A characteristic polynomial for atoms coupled to cavities on a star with three arms

The bonds ⟨ij⟩ are 1–2, 1–3, 1–4. N bosonic excitations hop by −Σ t(bᵢ†bⱼ + bⱼ†bᵢ). On sites 2, 3 and 4 a two-level atom holds at most one, at energy δ, and elsewhere a cavity holds any number, at energy 0. Enclose the lowest eigenvalue E₀ for
  (a) N = 3; t = 1; δ = −3
  (b) N = 3; t = 1; δ = 0
  (c) N = 3; t = 2; δ = −3
  (d) N = 3; t = 2; δ = −1

Bounds are rounded outwards (lower ones down, upper ones up). Percentages come from the rounded numbers as printed.

(a) Use the symmetric wavefunction ψ of the N positions, labelled by the sites' occupations. A hop from a site with n bosons then carries a factor n. No off-diagonal element is positive, so by Perron–Frobenius some ground state is nonnegative and has every symmetry. Up to the site permutations (2 3 4) and (2 3), the amplitudes (with their weights) are ψ₁ on 3000 (1), ψ₂ on 2100 (9), ψ₃ on 1110 (18), ψ₄ on 0111 (6). The weight w counts the configurations that share an amplitude, times N!/Π nᵢ!. H is symmetric for the squared norm Σ wψ², and ⟨H⟩ = Σ wψ(Hψ)/Σ wψ². On the amplitudes, H acts as
  (Hψ)₁ = −9ψ₂
  (Hψ)₂ = −ψ₁ − 3ψ₂ − 4ψ₃
  (Hψ)₃ = −2ψ₂ − 6ψ₃ − ψ₄
  (Hψ)₄ = −3ψ₃ − 9ψ₄
The sums of the principal minors, size by size, are −3 − 6 − 9 = −18; −9 + 10 + 27 + 51 = 79; 54 + 81 − 81 = 54; −459. So q(x) = det(x − H) = x⁴ + 18x³ + 79x² − 54x − 459.

Expand about a whole number just below the spectrum: q(−11 + u) = u⁴ − 26u³ + 211u² − 582u + 377. The roots u are real because H is Hermitian, and positive because the signs alternate. With cₖ the coefficient of uᵏ, Σ 1/u = −c₁/c₀ and Σ 1/u² = (c₁² − 2c₀c₂)/c₀², and each sum exceeds the term of the lowest root. Σ 1/u = 582/377 gives E₀ ≥ −10.3523 (Newton's step), and Σ 1/u² = (582² − 2·377·211)/377² gives E₀ ≥ −11 + 377/√179630 ≥ −10.1105. The quotient of the sums is a weighted mean of the roots, so E₀ ≤ −11 + 582·377/179630 ≤ −9.7785. The trial state ψ = (2, 2, 3, 8) has Hψ = (−18, −20, −30, −81) and ⟨H⟩ = (−36 − 360 − 1620 − 3888)/(4 + 36 + 162 + 384) = −2952/293 ≤ −10.0750.

Hence −10.1105 ≤ E₀ ≤ −10.0750, a gap of 3.3% of the trial energy's depth below the best unsymmetrized configuration (at −9). Numerically (uncertified) E₀ ≈ −10.0776, so the lower bound has 93% of the slack.

(b) Now
  (Hψ)₁ = −9ψ₂
  (Hψ)₂ = −ψ₁ − 4ψ₃
  (Hψ)₃ = −2ψ₂ − ψ₄
  (Hψ)₄ = −3ψ₃
The minors add to 0; −9 − 8 − 3 = −20; 0; 27. So q(x) = x⁴ − 20x² + 27.

Now q(−5 + u) = u⁴ − 20u³ + 130u² − 300u + 152. Σ 1/u = 75/38 gives E₀ ≥ −4.4934, and Σ 1/u² = (300² − 2·152·130)/152² gives E₀ ≥ −5 + 152/√50480 ≥ −4.3235. Their quotient gives E₀ ≤ −5 + 300·152/50480 ≤ −4.0966. The trial state ψ = (10, 5, 3, 2) has Hψ = (−45, −22, −12, −9) and ⟨H⟩ = (−450 − 990 − 648 − 108)/(100 + 225 + 162 + 24) = −2196/511 ≤ −4.2974.

Hence −4.3235 ≤ E₀ ≤ −4.2974, a gap of 0.61% of the trial energy's depth below the best unsymmetrized configuration (at 0). Numerically E₀ ≈ −4.3063, so the lower bound has 66% of the slack.

(c) Now
  (Hψ)₁ = −18ψ₂
  (Hψ)₂ = −2ψ₁ − 3ψ₂ − 8ψ₃
  (Hψ)₃ = −4ψ₂ − 6ψ₃ − 2ψ₄
  (Hψ)₄ = −6ψ₃ − 9ψ₄
The minors add to −3 − 6 − 9 = −18; −36 − 14 + 27 + 42 = 19; 216 + 324 + 162 = 702; −1512. So q(x) = x⁴ + 18x³ + 19x² − 702x − 1512.

Now q(−14 + u) = u⁴ − 38u³ + 439u² − 1626u + 1064. Σ 1/u = 813/532 gives E₀ ≥ −13.3457, and Σ 1/u² = (1626² − 2·1064·439)/1064² gives E₀ ≥ −14 + 1064/√1709684 ≥ −13.1863. Their quotient gives E₀ ≤ −14 + 1626·1064/1709684 ≤ −12.9880. The trial state ψ = (10, 7, 7, 10) has Hψ = (−126, −97, −90, −132) and ⟨H⟩ = (−1260 − 6111 − 11340 − 7920)/(100 + 441 + 882 + 600) ≤ −13.1641.

Hence −13.1863 ≤ E₀ ≤ −13.1641, a gap of 0.53% of the trial energy's depth below the best unsymmetrized configuration (at −9). Numerically E₀ ≈ −13.1745, so the lower bound has 53% of the slack.

(d) Now
  (Hψ)₁ = −18ψ₂
  (Hψ)₂ = −2ψ₁ − ψ₂ − 8ψ₃
  (Hψ)₃ = −4ψ₂ − 2ψ₃ − 2ψ₄
  (Hψ)₄ = −6ψ₃ − 3ψ₄
The minors add to −1 − 2 − 3 = −6; −36 − 30 + 3 − 6 = −69; 72 + 108 + 102 = 282; 216. So q(x) = x⁴ + 6x³ − 69x² − 282x + 216.

Now q(−10 + u) = u⁴ − 34u³ + 351u² − 1102u + 136. Σ 1/u = 551/68 gives E₀ ≥ −9.8766, and Σ 1/u² = (1102² − 2·136·351)/136² gives E₀ ≥ −10 + 136/√1118932 ≥ −9.8715. Their quotient gives E₀ ≤ −10 + 1102·136/1118932 ≤ −9.8660. The trial state ψ = (11, 6, 4, 3) has Hψ = (−108, −60, −38, −33) and ⟨H⟩ = (−1188 − 3240 − 2736 − 594)/(121 + 324 + 288 + 54) = −7758/787 ≤ −9.8576.

Hence −9.8715 ≤ E₀ ≤ −9.8660, a gap of 0.080% of the upper bound's depth below the best unsymmetrized configuration (at −3). Numerically E₀ ≈ −9.87138, so the upper bound has 98% of the slack.